N-representability conditions along a potential curve: starting from 8 electrons in 6 orbitals of the singlet CO[N] with its C–O–N angle at 105°

We compare three geometries.
A. The singlet CH₃NO (SMILES CO[N]), with its C–O–N angle set to 105°. Its heavy atoms lie in the xy plane. Bond lengths in Å: C–O 1.53; O–N 1.21.
B. The singlet CH₃NO, with its C–O–N angle set to 145°. Its heavy atoms lie in the xy plane. Bond lengths in Å: C–O 1.53; O–N 1.21.
C. The singlet CH₃NO, with its C–O–N angle set to 180°. Its heavy atoms lie in the xy plane. Bond lengths in Å: C–O 1.53; O–N 1.21.

We keep 8 electrons in 6 atom-centred combinations of RHF/6-31G* orbitals, and freeze the other 16. They are 1 = sp(C→O), 2 = sp(O→C), 3 = s(N), 4 = pz(O), 5 = pz(N), 6 = p(N).

H = Σ h_pq E_pq + ½ Σ (pq|rs)(E_pq E_rs − δ_qr E_ps), where E_pq = a_p†a_q + b_p†b_q, and a and b annihilate up and down electrons. Our bounds are for this finite model, defined by these rounded integrals, with h_pq = h_qp, (pq|rs) = (qp|rs) = (rs|pq) and all others zero. Repulsion integrals under 5 were replaced by their mean field. All energies are in millihartree. H leaves out the nuclear repulsion and the frozen electrons' energy, which change with the geometry, so only the gaps can be compared between geometries. Each integral is given at A/B/C.
h11 = −2667/−2514/−2459, h22 = −4210/−4275/−4317, h33 = −3992/−3949/−3943, h44 = −3939/−3915/−3891, h55 = −3859/−3803/−3789, h66 = −3778/−3717/−3688, h12 = −396/−414/−463, h13 = −31/−46/−61, h16 = 24/−6/−1, h23 = 24/21/6, h26 = 124/68/2, h36 = 32/18/0, h45 = −106/−99/−86
(11|11) = 723/694/660, (11|22) = 485/492/489, (11|33) = 237/205/204, (11|44) = 385/390/399, (11|55) = 259/228/228, (11|66) = 265/227/224, (22|22) = 1010/1053/1011, (22|33) = 321/307/290, (22|44) = 783/787/791, (22|55) = 371/354/332, (22|66) = 370/352/325, (33|33) = 741/744/741, (33|44) = 330/331/331, (33|55) = 671/672/673, (33|66) = 650/651/651, (44|44) = 812/810/803, (44|55) = 389/388/387, (44|66) = 374/373/370, (55|55) = 746/745/744, (55|66) = 646/645/643, (66|66) = 694/693/690
(12|12) = 16/14/12, (14|14) = 0/6/9, (24|24) = 68/89/126, (35|35) = 119/119/121, (36|36) = 116/117/119, (45|45) = 6/6/6, (56|56) = 37/36/36
(11|12) = 26/12/−9, (11|13) = −20/−11/−9, (11|23) = 0/8/12, (11|26) = 7/11/0, (11|36) = −24/−6/0, (11|45) = 0/0/−5, (22|12) = 14/12/−8, (22|13) = −10/−10/−11, (22|23) = 0/15/26, (22|26) = 18/28/0, (22|36) = −9/−6/0, (22|45) = −15/−19/−25, (33|12) = 0/0/7, (33|13) = 7/5/0, (33|16) = 0/−5/0, (33|23) = 0/−6/−10, (33|45) = −17/−18/−18, (44|13) = −6/−8/−9, (44|23) = 0/8/8, (44|26) = 0/8/0, (44|45) = −11/−13/−14, (55|12) = 0/0/8, (55|13) = 5/5/5, (55|16) = 0/−5/0, (55|23) = 0/−8/−11, (55|26) = −7/−5/0, (55|45) = −9/−10/−10, (66|12) = 0/0/8, (66|13) = 5/5/5, (66|16) = −5/−6/0, (66|23) = 0/−8/−10, (66|26) = −8/−6/0, (66|45) = −7/−8/−8
(14|24) = 0/10/17, (14|35) = 0/5/6, (15|35) = 0/5/7, (16|36) = 5/5/7, (24|25) = 0/−7/−11, (24|35) = 5/7/12, (26|36) = 0/−5/−5, (34|35) = −9/−9/−9

We want one set of conditions that bounds the energy E of the lowest singlet well at all three geometries. Which are needed where? The variational 2-RDM (two-electron reduced density matrix) lower bound, or bootstrap, is a semidefinite program. Its unknowns are the one- and two-body moments (expectation values), and it minimizes ⟨H⟩ under conditions that the true state meets. The moments that it finds, the minimizer, need not be those of any state. They can be taken real, and averaged over spin rotations and the changes of orbitals' signs that leave H unchanged. We start with the sum rules ⟨N⟩ = 8, ⟨E_pq N⟩ = 8⟨E_pq⟩ and ⟨S²⟩ = 0, and with ⟨O†O⟩ ≥ 0 for every O that removes two electrons (the P condition), adds two (Q) or moves one (G). At each step we try further conditions, going on to larger ones, up to a limit, if none gains much. We shortlist them by their results, and from that list keep the cheapest that lowers the largest gap at least nine tenths as much as the best.

For orbital 1, say, α1 = a1†a1, β1 = b1†b1, α1′ = 1 − α1, n1 = E11, m1 = 2 − n1, q1 = n1 − 1, S1 is its spin, and z1 and s1 project on zero and single occupation. Numbers are computed in floating point unless they are called proved. Proved bounds are rounded outwards. Unproved energies and gains can be off by 1 in their last digit, as we round them so that they add up. Working uses the printed numbers, an expectation value given without working uses the unrounded moments, and a 0 may be a small number rounded.

The upper bounds come from trial states. Their main configurations are given as the number of electrons in each orbital, with their weights rounded down.
At A, the lowest singlet eigenvector is at −18573.796, with 112202 31.0%, 022202 19.1%, 112112 18.3%, 022112 16.0%, 202202 4.7%, 122111 2.3%.
At B, the lowest singlet eigenvector is at −18555.184, with 112202 26.9%, 022202 21.1%, 022112 18.0%, 112112 16.8%, 202202 3.7%, 122111 3.6%.
At C, the lowest singlet eigenvector is at −18744.785, with 022202 28.6%, 022112 25.1%, 112202 22.6%, 112112 14.4%, 202202 2.3%, 121112 1.2%.

Step 1. P, Q and G leave gaps of 4.688, 4.959 and 3.246.

We look at A. We show a few of the moments, rounded, in units of 10⁻⁵. We mostly pick ones that differ a lot from the trial state's, or that a test below depends on.
moment | meaning | trial state | minimizer
S2·S4 | spin correlation of sp(O→C) and pz(O) | 844 | 1819
S2·S5 | spin correlation of sp(O→C) and pz(N) | −900 | −1817
S4·S5 | spin correlation of pz(O) and pz(N) | −29761 | −30490
S4·S6 | spin correlation of pz(O) and p(N) | −107 | −864
E26 | an electron from p(N) to sp(O→C) | −17077 | −17580
E42² | a pair from sp(O→C) to pz(O) | −480 | −1191
E54m4 | an electron from pz(O) to pz(N), times holes in pz(O) | 11408 | 10647
Against the trial state, the minimizer changes the terms of H that move no electrons by −10.95. Among the others, it saves most on moving an electron from p(N) to sp(O→C) (−1.38), then a pair from sp(O→C) to pz(O) (−0.48).

To find the numbered tests, we scan thousands of simple inequalities at the minimizer, and pick a few that it breaks, favouring short ones with a large estimated gain. For contrast, we sometimes add one that it meets.

(1) An odd number of electrons in sp(C→O), sp(O→C), s(N) and p(N) leaves a net spin. With Y = q1 + q2 − m3 − m6 + 1 and T = S1 + S2 + S3 + S6, Y + 2Tz is odd, so its square is at least 1, and averaging over rotations gives 3Y² + 4T² ≥ 3.
⟨Y²⟩ = ⟨3 + 2 q1 + 2 q2 − m3 − m6 − s1 − s2 + 2 z3 + 2 z6 + 2 q1q2 − 2 q1m3 − 2 q1m6 − 2 q2m3 − 2 q2m6 + 2 m3m6⟩ = 300000 + 2(−27381) + 2(33926) − 2290 − 7945 − 56351 − 52431 + 2(751) + 2(679) + 2(−42336) − 2(337) − 2(804) − 2(566) − 2(5133) + 2(78) = 98737
⟨T²⟩ = ⟨¾ s1 + ¾ s2 + ¾ s3 + ¾ s6 + 2 S1·S2 + 2 S1·S3 + 2 S1·S6 + 2 S2·S3 + 2 S2·S6 + 2 S3·S6⟩ = ¾(56351) + ¾(52431) + ¾(789) + ¾(6588) + 2(−38252) + 2(−395) + 2(−3341) + 2(−183) + 2(−890) + 2(−8) ≈ 981
⟨3Y² + 4T² − 3⟩ = 3(98737) + 4(981) − 300000 = 135, so it holds. The trial state gives 770.

Erdahl's T2 condition is ⟨O†O + OO†⟩ ≥ 0 for any sum O of products of a creator followed by two annihilators. The three-body terms cancel.
(2) This tests the amplitude for moving an electron from pz(O) to pz(N) with the T2 operators u = b4†a4a5, v = b5†a4a5 and w = b2†a2a4, writing (u,v) for ⟨u†v + vu†⟩.
(u,u) = ⟨α4β4′α5 + α4′β4α5′⟩ = ⟨½ s4 + ⅔ S4·S5⟩ = ½(41144) + ⅔(−30490) ≈ 245
(v,v) = ⟨α4α5β5′ + α4′α5′β5⟩ = ⟨½ s5 + ⅔ S4·S5⟩ = ½(41467) + ⅔(−30490) ≈ 407
(w,w) = ⟨α2β2′α4 + α2′β2α4′⟩ = ⟨½ s2 + ⅔ S2·S4⟩ = ½(52431) + ⅔(1819) ≈ 27428
(u,v) = ⟨b5†b4 − b5†b4α4 − b5†b4α5⟩ = ⟨−½ E54n5 + ½ E54m4⟩ = −½(11227) + ½(10647) = −290
(u,w) = ⟨a5†b2†b4a2⟩ = ⟨⅙ E54 + ⅙ E54q2 + ⅓ E24E52⟩ = ⅙(77349) + ⅙(28585) + ⅓(−50310) ≈ 886
(v,w) = ⟨a2†b5†b2a5⟩ = ⟨−⅔ S2·S5⟩ = −⅔(−1817) ≈ 1211
For O = 15u + 12v − w, (O,O) = 225(245) + 144(407) + 27428 + 360(−290) − 30(886) − 24(1211) = −18883, which is impossible. The trial state gives 14700.

We look at B. The unit is now 10⁻⁴.
moment | meaning | trial state | minimizer
S2·S4 | spin correlation of sp(O→C) and pz(O) | 88 | 194
S2·S5 | spin correlation of sp(O→C) and pz(N) | −95 | −202
S4·S6 | spin correlation of pz(O) and p(N) | −24 | −97
E26 | an electron from p(N) to sp(O→C) | −1962 | −1989
E42² | a pair from sp(O→C) to pz(O) | −48 | −87
Against the trial state, the minimizer changes the terms of H that move no electrons by −11.53. Among the others, it saves most on moving an electron from p(N) to sp(O→C) (−0.56), then a pair from sp(O→C) to pz(O) (−0.35), then an electron from p(N) to sp(C→O) (−0.18).

We look at C. The unit is now 10⁻⁵.
moment | meaning | trial state | minimizer
m6 | holes in p(N) | 874 | 1924
q4q5 | excess electrons in pz(O) times excess electrons in pz(N) | −55348 | −54706
q5m6 | excess electrons in pz(N) times holes in p(N) | 868 | 1693
S1·S6 | spin correlation of sp(C→O) and p(N) | −3 | −509
E42² | a pair from sp(O→C) to pz(O) | −477 | −770
Against the trial state, the minimizer changes the terms of H that move no electrons by −7.25. Among the others, it saves most on moving a pair from sp(O→C) to pz(O) (−0.37), then two electrons from sp(O→C) to pz(O) and pz(N) (−0.26), then a pair from sp(C→O) to sp(O→C) (−0.12).

(3) This tests the amplitude for moving an electron from pz(O) to pz(N) with the T2 operators u = b4†a5a6 and v = b5†a5a6.
(u,u) = ⟨β4′α5α6 + β4α5′α6′⟩ = ⟨¼ − ¼ q4 + ¼ q5 − ¼ q4q5 + ¼ q4m6 − ¼ q5m6 + ⅓ S4·S5 + ⅓ S4·S6 + ⅓ S5·S6⟩ = 25000 − ¼(53774) + ¼(−51169) − ¼(−54706) + ¼(446) − ¼(1693) + ⅓(−31989) + ⅓(−218) + ⅓(29) = 1403
(v,v) = ⟨α5β5′α6 + α5′β5α6′⟩ = ⟨½ s5 + ⅔ S5·S6⟩ = ½(42950) + ⅔(29) ≈ 21494
(u,v) = ⟨−b5†b4α5 + b5†b4α6′⟩ = ⟨−½ E54n5 + ⅓ E54m6 − ⅙ E56E64⟩ = −½(12010) + ⅓(−539) − ⅙(−289) = −6136.5
For O = 7u + 2v, (O,O) = 49(1403) + 4(21494) + 28(−6136.5) = −17099, which is impossible. The trial state gives 2552.

(4) X = q1 + q2, the electrons in sp(C→O) and sp(O→C) less 2, takes integer values, so X² ≥ X.
⟨X⟩ = ⟨q1 + q2⟩ = −50521 + 54136 = 3615
⟨X²⟩ = ⟨2 − s1 − s2 + 2 q1q2⟩ = 200000 − 41595 − 39070 + 2(−57836) = 3663
⟨½X(X − 1)⟩ = ½(3663) − ½(3615) = 24, so it holds. The trial state gives 49.

T1 is like T2, but for products of three annihilators. T2′ extends T2 by letting each of its two squares add its own single annihilators, on any of the same orbitals, to O. Braces limit O to some orbitals. Three sets in braces give the orbitals for each of O's three factors. Doublet or quartet limits O to that spin.
A condition's cost is its number of Lagrange multipliers: one for an equation or inequality, and r(r + 1)/2 for each spin block with r rows, which makes 2034 for P, Q and G. Its gain is the rise in the bound when we add it and solve again.
To search for good orbitals for a type of condition, we estimate the gains of many choices at one geometry, solve with up to three of the most promising, and list the best at that geometry. Other candidates may just take the orbitals of a numbered test. In all we solve with 15 conditions, and list 9.
condition | cost | gain at A | gain at B | gain at C | largest gap
doublet T2 on {4,5}†{1}{4,5} | 36 | 0.200 | 0.129 | 0.231 | 4.830
T2′ on {1,3} | 81 | 0.005 | 0.001 | 0.000 | 4.958
(3) for every choice of orbitals | 120 | 0.000 | 0.000 | 0.625 | 4.959
T1 on {1,2,3,6} | 220 | 0.024 | 0.204 | 0.074 | 4.755
quartet T2 on {2,4,5,6} | 300 | 1.365 | 1.107 | 0.844 | 3.852
doublet T2 on {4,5}†{4,5}{1,2,6} | 300 | 0.952 | 0.720 | 0.568 | 4.239
T2 on {4,5}†{4,5}{1,2,6} | 378 | 1.429 | 1.066 | 0.864 | 3.893
T2 on {2,4,5} | 423 | 0.054 | 0.009 | 0.004 | 4.950
T2 on {4,5,6} | 423 | 0.107 | 0.003 | 0.692 | 4.956
We keep quartet T2 on {2,4,5,6}, and the gaps become 3.323, 3.852 and 2.402.

Step 2. The largest gap is at B. The unit is now 10⁻⁴.
moment | meaning | trial state | minimizer
q5 | excess electrons in pz(N) | −5162 | −5049
s1 | sp(C→O) singly occupied | 5185 | 5288
S2·S4 | spin correlation of sp(O→C) and pz(O) | 88 | 183
S2·S5 | spin correlation of sp(O→C) and pz(N) | −95 | −191
E26 | an electron from p(N) to sp(O→C) | −1962 | −1995

(5) This tests the amplitude for moving an electron from sp(C→O) to sp(O→C) with the T1 operators u = a1b1a2, v = a1a2b2 and w = a1a2b6.
(u,u) = ⟨α1β1α2 + α1′β1′α2′⟩ = ⟨½ − ½ s1 + ½ q1q2⟩ = 104
(v,v) = ⟨α1α2β2 + α1′α2′β2′⟩ = ⟨½ − ½ s2 + ½ q1q2⟩ = 383
(w,w) = ⟨α1α2β6 + α1′α2′β6′⟩ = ⟨¼ + ¼ q1 + ¼ q2 + ¼ q1q2 − ¼ q1m6 − ¼ q2m6 + ⅓ S1·S2 − ⅓ S1·S6 − ⅓ S2·S6⟩ = 506
(u,v) = ⟨b2†b1 − b2†b1α1 − b2†b1α2⟩ = ⟨−½ E21n2 + ½ E21m1⟩ = −204
(u,w) = ⟨b1†b6 − b1†b6α1 − b1†b6α2⟩ = ⟨⅙ E16 − ½ E16n1 − ⅓ E16q2 − ⅙ E26E12⟩ = −60
(v,w) = ⟨−b2†b6 + b2†b6α1 + b2†b6α2⟩ = ⟨−⅙ E26 + ½ E26n2 + ⅓ E26q1 + ⅙ E16E21⟩ = −25
For O = 6u + 3v + w, (O,O) = 36(104) + 9(383) + 506 + 36(−204) + 12(−60) + 6(−25) = −517, which is impossible. The trial state gives 245.

(6) This tests the amplitude for moving a pair from s(N) to pz(N) with the T2 operators u = b3†a4a5 and v = b5†a3a4.
(u,u) = ⟨β3′α4α5 + β3α4′α5′⟩ = ⟨¼ − ¼ q4 − ¼ q5 + ¼ m3q4 + ¼ m3q5 + ¼ q4q5 + ⅓ S3·S4 + ⅓ S3·S5 + ⅓ S4·S5⟩ = 62
(v,v) = ⟨α3α4β5′ + α3′α4′β5⟩ = ⟨¼ + ¼ q4 − ¼ q5 − ¼ m3q4 + ¼ m3q5 − ¼ q4q5 + ⅓ S3·S4 + ⅓ S3·S5 + ⅓ S4·S5⟩ = 5384
(u,v) = ⟨a5†b5†b3a3⟩ = ⟨½ E53²⟩ = −639
For O = 8u + v, (O,O) = 64(62) + 5384 + 16(−639) = −872, which is impossible. The trial state gives 290. Mixing in 872/1162 ≈ 75% of the trial state would repair it, so alone it can close at most that much of the gap.

We can ask that a few orbitals have a positive reduced density matrix, with only the electron numbers and spins that the other orbitals can complete. Its higher moments are new unknowns, shared with any other condition on those orbitals.
We solve with 21 conditions, and list 12.
condition | cost | gain at A | gain at B | gain at C | largest gap
(6) alone | 1 | 0.210 | 0.248 | 0.181 | 3.604
(6) with any coefficients | 3 | 0.228 | 0.267 | 0.197 | 3.585
(5) with any coefficients | 6 | 0.064 | 0.182 | 0.017 | 3.670
T2′ on {1,3} | 81 | 0.004 | 0.009 | 0.000 | 3.843
(5) for every choice of orbitals | 120 | 0.049 | 0.170 | 0.073 | 3.682
doublet T2 on {1,2,3,6}†{1,2}{1,2} | 136 | 0.018 | 0.151 | 0.000 | 3.701
quartet T2 on {3,5}†{1,3,4,5}{2,3,4,5} | 210 | 0.240 | 0.316 | 0.694 | 3.536
quartet T2 on {2,3,4,5} | 300 | 0.313 | 0.426 | 0.418 | 3.426
quartet T2 on {1,2,4,5} | 300 | 0.074 | 0.108 | 0.486 | 3.744
density matrices of {1,2,4}, {1,2,5}, {1,2,6} and {3,4,5} | 364 | 1.311 | 1.713 | 1.151 | 2.139
quartet T2 on {1,2,3,5}†{1,3,4,5}{2,3,4,5} | 820 | 0.674 | 1.147 | 1.459 | 2.705
T1 on {1,2,4,5,6} | 875 | 0.414 | 0.508 | 0.147 | 3.344
We keep the density matrices of {1,2,4}, {1,2,5}, {1,2,6} and {3,4,5}, and the gaps become 2.012, 2.139 and 1.251.

Step 3. The largest gap is at B.
moment | meaning | trial state | minimizer
m6 | holes in p(N) | 832 | 940
S2·S4 | spin correlation of sp(O→C) and pz(O) | 88 | 123
S4·S6 | spin correlation of pz(O) and p(N) | −24 | −54
E26 | an electron from p(N) to sp(O→C) | −1962 | −2013
E42² | a pair from sp(O→C) to pz(O) | −48 | −121

We solve with 26 conditions, and list 11.
condition | cost | gain at A | gain at B | gain at C | largest gap
T2 on {4,5}†{1,6}{4,5} | 172 | 0.003 | 0.041 | 0.024 | 2.098
T1 on {1,2,4,6} | 220 | 0.033 | 0.047 | 0.000 | 2.092
quartet T2 on {2,3,4,5} | 300 | 0.100 | 0.101 | 0.272 | 2.038
quartet T2 on {1,4,5,6}†{1,5,6}{2,5,6} | 300 | 0.031 | 0.100 | 0.000 | 2.039
T1 on {1,4}{1,2,6}{2,3,4,6} | 480 | 0.255 | 0.251 | 0.192 | 1.888
T2′ on {1,2,3} | 606 | 0.020 | 0.040 | 0.093 | 2.099
T1 on {1,2,3,4,6} | 875 | 0.287 | 0.276 | 0.213 | 1.863
T2′ on {1,2,4,5}†{1,4,5}{2,4,5} | 2380 | 0.424 | 0.550 | 0.387 | 1.589
all of T1 | 2695 | 0.653 | 0.626 | 0.564 | 1.513
T2′ on {1,4,5,6}†{1,4,5,6}{1,2,4,5,6} | 6491 | 0.619 | 0.681 | 0.203 | 1.458
T2 on {1,2,4,5,6}†{1,4,5}{1,2,4,5,6} | 6600 | 0.638 | 0.626 | 0.238 | 1.513
We keep all of T1, and the gaps become 1.359, 1.513 and 0.687.

Step 4. The largest gap is at B.
moment | meaning | trial state | minimizer
m6 | holes in p(N) | 832 | 912
S1·S6 | spin correlation of sp(C→O) and p(N) | −435 | −471
S2·S5 | spin correlation of sp(O→C) and pz(N) | −95 | −115
E16 | an electron from p(N) to sp(C→O) | 2997 | 3054
E26 | an electron from p(N) to sp(O→C) | −1962 | −2002

We solve with 8 conditions, and list 4.
condition | cost | gain at A | gain at B | gain at C | largest gap
T2′ on {1,2,3} | 606 | 0.015 | 0.026 | 0.049 | 1.487
T2 on {1,2,3,5,6}†{3,4}{1,4,5} | 1865 | 0.200 | 0.223 | 0.125 | 1.290
quartet T2 on {1,2,3,4,5}†{1,3,4,5,6}{2,3,4,5,6} | 2850 | 0.531 | 0.661 | 0.476 | 0.852
T2 on {2,3,4,5}†{1,3,4,5}{2,3,4,5} | 5098 | 0.214 | 0.228 | 0.406 | 1.285
We keep quartet T2 on {1,2,3,4,5}†{1,3,4,5,6}{2,3,4,5,6}, and the gaps become 0.828, 0.852 and 0.211.

Step 5. The largest gap is at B.
moment | meaning | trial state | minimizer
m6 | holes in p(N) | 832 | 880
q5m6 | excess electrons in pz(N) times holes in p(N) | −99 | −72
S1·S6 | spin correlation of sp(C→O) and p(N) | −435 | −461
E16 | an electron from p(N) to sp(C→O) | 2997 | 3032
E26 | an electron from p(N) to sp(O→C) | −1962 | −1988

We solve with 9 conditions, and list 4.
condition | cost | gain at A | gain at B | gain at C | largest gap
T1 on {1,2,3,4,5} | 875 | 0.000 | 0.000 | 0.000 | 0.852
T2 on {2,4,5,6}†{1,4,5}{2,4,5} | 1896 | 0.027 | 0.014 | 0.000 | 0.838
T2′ on {1,2,4,5} | 2928 | 0.126 | 0.095 | 0.037 | 0.757
quartet T2 | 4095 | 0.215 | 0.198 | 0.004 | 0.654
We keep quartet T2, and the gaps become 0.613, 0.654 and 0.207.

In one more step we find no promising test that differs much from the earlier ones. We solve with 5 conditions, but the one that we would keep lowers the largest gap by only 11%. We stop without it.

The non-parallelity error, the largest gap less the smallest, has gone from 1.713 to 0.447. For comparison, P, Q and G would leave 2.402, 2.723 and 1.617 with all of T1 at a cost of 2695, or 0.057, 0.058 and 0.010 with all of T2′ at a cost of 30201.

For the conditions that we kept, the Lagrange multipliers write H as a constant plus terms with nonnegative expectation values (a sum-of-squares certificate, too long to print). Rounding them and the trial states, checking in exact arithmetic and rounding the result outwards proves −18574.409 ≤ E(A) ≤ −18573.796, −18555.839 ≤ E(B) ≤ −18555.184 and −18744.992 ≤ E(C) ≤ −18744.784.
Evaluating the certificate in the trial state shows where the remaining gap at B is, rounded so as to add up: 0.031 in Q, 0.404 in G, 0.041 in the density matrices of {1,2,4}, {1,2,5}, {1,2,6} and {3,4,5}, 0.014 in all of T1, 0.009 in quartet T2 on {1,2,3,4,5}†{1,3,4,5,6}{2,3,4,5,6} and 0.155 in quartet T2. The other conditions have under 0.001 each.